Handy–Bessis bounds for a linear rotor in the potential −3 cos θ − 40 cos²θ, with M = 2

A linear rigid rotor at an angle θ to a field has H = J² + V, with V = −3 cos θ − 40 cos²θ, in units of its rotational constant. Its angular momentum about the field is M = 2, and J is not truncated. Bound the lowest level of this sector, E₀.

Bounds, including derived ones, are rounded outwards (lower ones down, upper ones up). Widths and widening factors come from the printed numbers, and keep two significant digits.

Let z = cos θ, with a prime for d/dz. The lowest state has no node, so μₜ = ∫zᵗ Gψ dz, with G = (1 − z²), are the moments of a positive measure. For a test function Gh, (H − E)Gh = GR with
  R = (z² − 1)h″ + 6zh′ + (−40z² − 3z + 6 − E)h.
At E = E₀, ∫GRψ dz = 0. Taking h = zᵗ gives
  −40μₜ₊₂ − 3μₜ₊₁ + [(t + 2)(t + 3) − E]μₜ − t(t − 1)μₜ₋₂ = 0
With μ₀ = 1, in terms of E and μ₁,
  μ₂ = 0.15 − 0.025E − 0.075μ₁
  μ₃ = (−18 + 3E + 489μ₁ − 40Eμ₁)/1600
  μ₄ = (1654 − 1049E + 40E² − 3867μ₁ + 240Eμ₁)/64000
  μ₅ = (−26562 + 7467E − 240E² + 214401μ₁ − 68280Eμ₁ + 1600E²μ₁)/2560000
  μ₆ = (−1749594 − 1082881E + 109880E² − 1600E³ − 4835763μ₁ + 762720Eμ₁ − 14400E²μ₁)/102400000

Their Hankel matrix must be positive, also when weighted by 1 − z². For instance,
  μ₂ − μ₁² = 0.15 − 0.025E − 0.075μ₁ − μ₁² ≥ 0
  μ₂μ₄ − μ₃² = (240 − 196E + 32E² − E³ − 264μ₁ + 102Eμ₁ − 3E²μ₁ − 5688μ₁² + 960Eμ₁² − 40E²μ₁²)/64000 ≥ 0
Where that fails, some h has R > 0, which the integral above forbids at E₀. At E = −9,
  h = z⁶ + 0.5z² − 0.1z + 0.077
  h′ = 6z⁵ + z − 0.1
  h″ = 30z⁴ + 1
  R = −40z⁸ − 3z⁷ + 81z⁶ − 50z⁴ + 2.5z³ + 11.72z² − 2.331z + 0.155
R is positive for −1 < z < 1, with minimum 0.036 at z ≈ 0.106. As h > 0 too, the local energy E + R/h exceeds E, and E₀ > −9 (Barta).
At E = −7.87,
  h = z⁸ + 0.7z⁵ + 0.8z⁴ + 0.3z³ + 0.42z² + 0.11z + 0.0647
  h′ = 8z⁷ + 3.5z⁴ + 3.2z³ + 0.9z² + 0.84z + 0.11
  h″ = 56z⁶ + 14z³ + 9.6z² + 1.8z + 0.84
  R = −40z¹⁰ − 3z⁹ + 117.87z⁸ − 28z⁷ − 90.1z⁶ + 30.309z⁵ + 22.196z⁴ − 8.299z³ − 0.8126z² + 0.1916z + 0.057389
R is positive for −1 < z < 1, with minimum 0.0028 at z ≈ 0.344. Also h > 0, so E₀ > −7.87.
At E = −6.5,
  h = −z⁶ − 40z⁵ − 10z³ − 3z² − 7z + 0.6
  h′ = −6z⁵ − 200z⁴ − 30z² − 6z − 7
  h″ = −30z⁴ − 800z³ − 60z − 6
  R = 40z⁸ + 1603z⁷ + 41.5z⁶ − 2100z⁵ + 180z⁴ + 724z³ − 82.5z² − 71.3z + 13.5
R is positive for −1 < z < 1, with minimum 0.58 at z ≈ 0.258. Here h changes sign at z ≈ 0.0820. Kept only where h < 0, so that hR < 0, the test function is a trial state of energy below E, so E₀ < −6.5.
At E = −7.64,
  h = −z⁸ − 2z⁷ − z⁶ − z⁵ − 1.9z⁴ − 1.64z³ − 0.92z² − 0.487z − 0.1326
  h′ = −8z⁷ − 14z⁶ − 6z⁵ − 5z⁴ − 7.6z³ − 4.92z² − 1.84z − 0.487
  h″ = −56z⁶ − 84z⁵ − 30z⁴ − 20z³ − 22.8z² − 9.84z − 1.84
  R = 40z¹⁰ + 83z⁹ − 71.64z⁸ − 152.28z⁷ + 55.36z⁶ + 91.66z⁵ − 22.596z⁴ − 19.4896z³ + 4.1362z² + 0.67312z + 0.031336
R is positive for −1 < z < 1, with minimum 0.0059 at z ≈ 0.464. Here h changes sign at z ≈ −0.544, so E₀ < −7.64.
The table has the best bounds found as more moments are used, each with an exactly checked h. Diagonalization guides the search for E. The interval's width is relative to the first excitation energy in this sector, E₁ − E₀ ≈ 4.17.

moments up to | matrix size | E₀ | width | seconds
z² | 2 | [−37.2, 6.1] | 10 | 0.03
z⁴ | 3 | [−22.3, 0.4] | 5.4 | 0.03
z⁶ | 4 | [−12.1, −4.0] | 1.9 | 0.03
z⁸ | 5 | [−8.6, −6.8] | 0.43 | 0.03
z¹⁰ | 6 | [−7.84, −7.66] | 0.043 | 0.03
z¹² | 7 | [−7.744, −7.731] | 0.0031 | 0.04
z¹⁴ | 8 | [−7.73754, −7.73690] | 1.5×10⁻⁴ | 0.04
z¹⁶ | 9 | [−7.737203, −7.737177] | 6.2×10⁻⁶ | 0.05
z²⁰ | 11 | [−7.73718912, −7.73718909] | 7.2×10⁻⁹ | 0.07

With moments up to z¹⁰: leaving out the matrix weighted by 1 − z² widens the interval to [−284.1, −7.54], by a factor of 1500.

E₀ is concave in the coefficient of z² in V, with slope ⟨z²⟩. The same method gives E₀ ≥ −8.2674411 at −41 and E₀ ≥ −7.2129989 at −39. The chords to E₀ ≤ −7.73718909 at −40 put ⟨z²⟩ in [0.5241, 0.5303], and diagonalization gives 0.5273.

Let E* be the lowest level for M = 3. With test functions (1 − z²)^(3/2) h,
  R = (z² − 1)h″ + 8zh′ + (−40z² − 3z + 12 − E)h
  −40μₜ₊₂ − 3μₜ₊₁ + [(t + 3)(t + 4) − E]μₜ − t(t − 1)μₜ₋₂ = 0
  μ₂ = 0.3 − 0.025E − 0.075μ₁
  μ₃ = (−36 + 3E + 809μ₁ − 40Eμ₁)/1600
  μ₄ = (11308 − 1689E + 40E² − 6027μ₁ + 240Eμ₁)/64000
At E = 2.5,
  h = z⁶ + 0.3z⁴ + 0.2z³ + 0.4z² + 0.05z + 0.1
  h′ = 6z⁵ + 1.2z³ + 0.6z² + 0.8z + 0.05
  h″ = 30z⁴ + 3.6z² + 1.2z + 0.8
  R = −40z⁸ − 3z⁷ + 75.5z⁶ − 8.9z⁵ − 30.55z⁴ + 4.7z³ + 3.25z² − 0.625z + 0.15
R is positive for −1 < z < 1, with minimum 0.037 at z ≈ 0.542. Also h > 0, so E* > 2.5.
At E = 6,
  h = −z⁴ − z³ − z² − 0.4z − 0.26
  h′ = −4z³ − 3z² − 2z − 0.4
  h″ = −12z² − 6z − 2
  R = 40z⁶ + 43z⁵ − 7z⁴ − 17z³ − 0.4z² + 1.18z + 0.44
R is positive for −1 < z < 1, with minimum 0.17 at z ≈ 0.429. Here h < 0, so the local energy E + R/h is below E, and E* < 6.
Moments up to z²⁰ put E* in [3.57411673, 3.57411674], and E* − E₀ in [11.31130582, 11.31130586].